The saturation field of the spin-½ Heisenberg ladder with alternating rungs

Each cell n ∈ ℤ has spins aₙ, bₙ, cₙ and dₙ of length ½ (ħ = 1), and

H = H₀ − h Sᶻ_total, with H₀ = Σₙ [−aₙ·cₙ − bₙ·dₙ − cₙ·aₙ₊₁ − dₙ·bₙ₊₁ + 2 aₙ·bₙ + cₙ·dₙ].

Bracket h_sat, the least h at which the polarized state is a ground state.

Bounds are rounded outwards (lower ones down, upper ones up), but values after ≈ are rounded to the nearest.

The polarized state has ⟨H₀⟩ = −4 × 1/4 + 2 × 1/4 + 1/4 = −0.25 per cell. A magnon (one spin lowered by a step) of momentum k costs an eigenvalue of h + T, where the Hermitian matrix T has

T_aa = 0, T_bb = 0, T_cc = 0.5, T_dd = 0.5, T_ab = 1, T_ac = −0.5 (1 + e^(−ik)), T_ad = 0, T_bc = 0, T_bd = −0.5 (1 + e^(−ik)), T_cd = 0.5.

With u = cos k, det(h + T) = (h² − h − 0.5u − 0.5)(h² + 2h − 0.5u + 0.5). This is h(h + 2)(h² − h − 1) at k = 0 and h(h − 1)(h + 1)² at k = π. Over all k, the largest root in h occurs at k = 0. Below it a magnon lowers the energy, so h_sat ≥ h₁ = (1 + √5)/2 ≈ 1.61803.

For each spin let ν = ½ − Sᶻ and β = S⁺. Then, summing the quadratic form over sites, H = const + β†(h + T)β + V, with

V = Σₙ [−ν(aₙ)ν(cₙ) − ν(bₙ)ν(dₙ) − ν(cₙ)ν(aₙ₊₁) − ν(dₙ)ν(bₙ₊₁) + 2 ν(aₙ)ν(bₙ) + ν(cₙ)ν(dₙ)].

Magnons attract through ν(aₙ)ν(cₙ), ν(bₙ)ν(dₙ), ν(cₙ)ν(aₙ₊₁) and ν(dₙ)ν(bₙ₊₁), so h₁ might not suffice.

From above, H is the sum of the translates of

K = −a₁·c₁ − b₁·d₁ − c₁·a₂ − d₁·b₂ + a₁·b₁ + a₂·b₂ + c₁·d₁ − h[(1/2) (aᶻ₁ + aᶻ₂ + bᶻ₁ + bᶻ₂) + cᶻ₁ + dᶻ₁],

whose polarized state lies below all its states with 1, 2, 3 and 4 magnons beyond h ≈ 1.618034, 1.495, 1.236 and 0.691 respectively (no larger number needs more than the highest of these), so h_sat ≤ 1.61804.

So 1.61803 ≤ h_sat ≤ 1.61804, which is within 0.00001 of h₁.

With coupling g on cₙ·dₙ, the cluster a₁…d₂ confirms each h₁ as h_sat to 0.00001:

g | h₁ | reached at
0.25 | (1 + √113)/8 ≈ 1.4538 | k = 0
0.5 | 1.5 | k = 0
1.5 | (3 + √17)/4 ≈ 1.7808 | k = 0
2 | 2 | k = 0
3 | (3 + √5)/2 ≈ 2.6180 | k = 0